Eight neutrons in the 0j15/2 shell with a Gaussian force: bounds on the ground state

Eight neutrons occupy one j = 15/2 orbit, a finite basis of 16 states. In MeV,
H = −2 n₀ − 0.64 n₂ − 0.34 n₄ − 0.23 n₆ − 0.17 n₈ − 0.13 n₁₀ − 0.1 n₁₂ − 0.07 n₁₄,
where n_J counts the pairs of angular momentum J = 0, 2, …, 14. The pair energies come, scaled and rounded, from an attraction ∝ exp(−r²/μ²) that acts only in even partial waves, with μ = 0.5 in units of the oscillator length. Bound E, the lowest of the 526 levels with any total spin I.

Bounds are rounded outwards (lower ones down, upper ones up), and the certificate's collected terms down. Gaps and percentages come from the printed numbers.

⟨H⟩ depends only on the mean n_J ≥ 0, so minimizing it under any conditions that every state obeys bounds E from below. There are 8·7/2 = 28 pairs, so E ≥ 28·(−2) = −56. That minimum has n₀ = 28.

The square of the rank-k multipole operator (k = 1, …, 15) can't be negative. Recoupled into pairs, it is G_k = 8 + 2 Σ R_k(J) n_J ≥ 0, with R_k(J) = −16{15/2 15/2 J; 15/2 15/2 k} (a 6j symbol). With v particles unpaired (the seniority), the quasi-spin Casimir gives n₀ = (8 − v)(10 − v)/32. The levels divide into 1 with v = 0, 7 with v = 2, 78 with v = 4, 252 with v = 6 and 188 with v = 8, so n₀ ≤ 5/2.

Of these 16 inequalities the minimum violates nine. Each step imposes the violated one that raises the bound most. Only the closest runners-up are named, and bounds come from the unrounded minima.
1. G₁₅ ≈ 8 − 2 n₀ − 1.3725 n₂ − 0.5635 n₄ − 0.1342 n₆ − 0.0175 n₈ − 0.0011 n₁₀ − 3×10⁻⁵ n₁₂ − 2×10⁻⁷ n₁₄ is −48 there. Imposing G₁₅ ≥ 0 gives E ≥ −11.693, at n₀ ≈ 3.79 and n₈ ≈ 24.21. In its place, n₀ ≤ 5/2 would give −21.320, G₃ (which was −48) would give −25.803 and G₅ (which was −48) would give −26.437.
2. G₁₃ ≈ 8 − 2 n₀ + 0.4471 n₂ + 0.474 n₄ − 0.7567 n₆ − 0.5047 n₈ − 0.0927 n₁₀ − 0.0054 n₁₂ − 0.0001 n₁₄ is −11.8 there. Imposing G₁₃ ≥ 0 gives E ≥ −10.465, at n₀ ≈ 3.43, n₄ ≈ 1.99 and n₁₀ ≈ 22.58. In its place, n₀ ≤ 5/2 would give −10.649, G₁ (which was −21) would give −10.889 and G₅ (which was −13) would give −11.201.
3. Imposing n₀ ≤ 5/2 gives E ≥ −9.712, at n₀ = 5/2, n₄ ≈ 5.04, n₈ ≈ 8.47 and n₁₀ ≈ 11.99. In its place, G₁₁ (which was −15) would give −9.931.
4. G₁ = 8 − (510 n₀ + 486 n₂ + 430 n₄ + 342 n₆ + 222 n₈ + 70 n₁₀ − 114 n₁₂ − 330 n₁₄)/255 is −16.2 there. Imposing G₁ ≥ 0 gives E ≥ −9.204, at n₀ = 5/2, n₂ ≈ 2.10, n₈ ≈ 5.86, n₁₀ ≈ 10.57 and n₁₄ ≈ 6.96. In its place, G₁₁ (which was −10) would give −9.352.
5. G₅ = 8 − (25194 n₀ + 9386 n₂ − 8758 n₄ − 7462 n₆ + 6738 n₈ + 4914 n₁₀ − 9438 n₁₂ + 11154 n₁₄)/12597 is −12.0 there. Imposing G₅ ≥ 0 gives E ≥ −9.197, at n₀ = 5/2, n₂ ≈ 2.09, n₈ ≈ 6.92, n₁₀ ≈ 4.26, n₁₂ ≈ 9.02 and n₁₄ ≈ 3.21. In its place, G₁₁ (which was −2.7) would give −9.197.
Now all 16 hold. For a certificate, subtract the conditions with rounded multipliers, collect terms, and give all 28 pairs the lowest coefficient:
H ≥ H − 0.3405 G₁₅ − 0.03071 G₁₃ − 1.067 (5/2 − n₀) − 0.03638 G₁ − 0.0006074 G₅
≥ −5.93308 − 0.11661 n₀ − 0.11659 n₂ − 0.10178 n₄ − 0.11265 n₆ − 0.11655 n₈ − 0.11655 n₁₀ − 0.11655 n₁₂ − 0.11654 n₁₄
≥ −5.93308 − 28·0.11661 ≥ −9.199. The unrounded certificate, which isn't printed, proves the stronger −9.197.
Leaving out one group at a time, the linear program falls to −19.081 without the odd-rank G_k, and can spare seniority or the even-rank G_k.

Trial states in this sector bound E from above. The best vector in 526 determinants (30 ms), with n_J ≈ 2.50, 1.08, 1.91, 2.77, 3.65, 4.52, 5.38, 6.19, gives E ≤ −9.1573. (The state of seniority 0 does as well, to three decimals.) The best vector's excess of 0.0417 MeV over −9.199 comes from the certificate's terms (multiplier times value in the unrounded state), led by 0.01483·1.91 for n₄ (68%) and 0.00396·2.77 for n₆ (26%). The other 6% is rounding and smaller terms.

For O of the form a†a†a† (T1) or a†a†a (T2), the three-body terms of O†O + OO† ≥ 0 cancel, which leaves 40 matrix conditions on the n_J, of size ≤ 8. Step 5 violates 29, above all T2 at rank 3/2. That one implies −9 n₀ + 35 n₂ + n₄ + 114 n₆ − 4 n₈ + 52 n₁₀ − 60 n₁₂ ≥ 0, where step 5 has −297, and this cut alone gives −9.193. With all 40, a minimum (uncertified) has n_J ≈ 2.50, 1.08, 1.91, 2.77, 3.65, 4.52, 5.38, 6.19.
conditions | E ≥ | gap | time
sum rules | −56.000 | 1125% | <1 ms
linear program | −9.197 | 0.95% | 2 ms
+ T1 | −9.177 | 0.47% | 30 ms
+ T2 | −9.1574 | 0.0024% | 90 ms
Gaps to the upper bound are shares of the 4.1640 MeV of binding below −4.9933, the mean energy of all states. So −9.1574 ≤ E ≤ −9.1573 MeV, with the lower bound from the T2 row, whose own certificate isn't printed.

Adding ⟨H⟩ ≤ −9.15 and extremizing each n_J encloses its mean in the true lowest state.
J | linear program | + T1, T2
0 | 2.45 to 2.50 | 2.49 to 2.50
2 | 0.80 to 2.16 | 1.01 to 1.15
4 | 0.00 to 2.86 | 1.77 to 2.05
6 | 0.00 to 4.75 | 2.63 to 2.91
8 | 0.00 to 8.53 | 3.44 to 3.86
10 | 0.00 to 10.11 | 4.27 to 4.79
12 | 3.47 to 9.16 | 5.20 to 5.57
14 | 3.11 to 6.87 | 6.01 to 6.36
An average state has n₀ = 7/30, so the lowest one has at least 10.6 times as many J = 0 pairs.